SU(2) electrons at fillings 1/5, 3/5 and 11/10 of graphene's N = 1 Landau level, between two metal gates

Electrons with two degenerate flavours on the infinite plane are confined to graphene's N = 1 Landau level, with ν particles per flux quantum. Lengths are in magnetic lengths ℓ, and energies in e²/ℓ. Metal planes lie at distance 0.6 on both sides. The pair potential is v(r) = Σⱼ (−1)ʲ/√(r² + 1.44j²), summed over all integers j, with transform v̂(k) = 2π tanh(0.6k)/k. The level's form factor is F = 1 − (1/4)x, with x = k². We bound ε, the least interaction energy per particle less the uniform mean field, over all flavour states, in this projected model.

Bounds are rounded outwards: lower ones and their terms down, and upper ones (the trial states' energies) up. Gaps and percentages come from the printed numbers.

The guiding centres Rⱼ have a structure factor s = ⟨|Σⱼ exp(ik·Rⱼ)|²⟩/N ≥ 0, averaged over angles and without the mean density's peak. Write x = k² and [f] = ∫s f exp(−x/2) dx. A particle has on average aₘ = 2ν − 2(−1)ᵐ + [Lₘ] ≥ 0 partners of relative angular momentum m, with Laguerre's Lₘ(x). Swapping a pair's flavours gives −(−1)ᵐ, so the SU(2) generators' structure factor, also nonnegative, has moments [Lₘ]′ = 3 − (3/2)aₘ for even m and −3 + (1/2)aₘ for odd m. Pairs of holes can't be negative in number either, so aₘ ≥ 12 − 12/ν for odd m and 4 − 4/ν for even m. With U = (1 − (1/4)x)² v̂/(4π), ε = ε₀ + [U]/2, where ε₀ = −½∫U exp(−x/2) dx = −0.130307, rounded down. Since s ≥ 0, any W ≤ U has [W] ≤ [U], and any Y ≥ 0 has [Y] ≥ 0. A certificate is a W whose moment the constraints bound from below. Interval arithmetic proves each inequality for all x > 0.

ν = 1/5.
W = 0.168L₀ + 0.073L₁ + 0.033L₂ + 0.005L₃ = 0.279 − 0.154x + 0.048x²/2 − 0.005x³/6 ≤ U

x | 0.5 | 1 | 1.8 | 4 | 7.6 | 10 | 15
U | 0.2168 | 0.1510 | 0.0752 | 0 | 0.1365 | 0.3401 | 0.9578
W | 0.2079 | 0.1482 | 0.0747 | −0.0063 | 0.1290 | 0.3057 | 0.5565

So [W] = 0.246 − 0.558ν + 0.168a₀ + 0.073a₁ + 0.033a₂ + 0.005a₃, and ε ≥ −0.130307 + 0.067200 = −0.063107.

ν = 3/5. No short certificate was found that gains much.

ν = 11/10. No short certificate was found that gains much.

Upper bounds come from Hartree–Fock states with full flavours and one partly filled. Uniform occupation f of a flavour gives its particles fε₀. Three crystals that converged poorly are left out.

State | ν = 1/5 | ν = 3/5 | ν = 11/10
uniform occupation | −0.02606 | −0.0781 | −0.1196
stripes | −0.05196 (period 4.2) | −0.0984 (period 3.8) | −0.1210 (period 4.7)
triangular Wigner crystal | −0.05862 | −0.1031 (of holes) | −0.1211
triangular crystal of 2-particle bubbles | – | −0.0917 (of holes) | –

Optimized lower bounds follow, first from the pair constraints up to a given m, and last with one group of them left out.

Constraints | ν = 1/5 | ν = 3/5 | ν = 11/10 | Time
s ≥ 0 alone | −0.13031 | −0.1304 | −0.1304 | –
m ≤ 1 | −0.10402 | −0.1304 | −0.1304 | 0.05 s
m ≤ 3 | −0.06203 | −0.1304 | −0.1304 | 0.05 s
m ≤ 5 | −0.06008 | −0.1304 | −0.1304 | 0.07 s
m ≤ 7 | −0.05995 | −0.1302 | −0.1304 | 0.08 s
m ≤ 11 | −0.05995 | −0.1301 | −0.1304 | 0.1 s
m ≤ 15 | −0.05995 | −0.1301 | −0.1304 | 0.2 s
m ≤ 19 | −0.05994 | −0.1301 | −0.1304 | 0.3 s
m ≤ 19 without aₘ ≥ 0 | −0.13031 | −0.1304 | −0.1304 | –
m ≤ 19 without the flavour channel | −0.05994 | −0.1301 | −0.1304 | –
m ≤ 19 without hole pairs | – | – | −0.1304 | –

With gaps relative to the best trial energy:
At ν = 1/5, −0.05994 ≤ ε ≤ −0.05862 (2.3%); at maximal polarization, the pair constraints of the one partly filled flavour give ε ≥ −0.05993.
At ν = 3/5, −0.1301 ≤ ε ≤ −0.1031 (26%); at maximal polarization, the pair constraints of the one partly filled flavour give ε ≥ −0.1177.
At ν = 11/10, −0.1304 ≤ ε ≤ −0.1211 (7.7%); at maximal polarization, the pair constraints of the one partly filled flavour give ε ≥ −0.1212.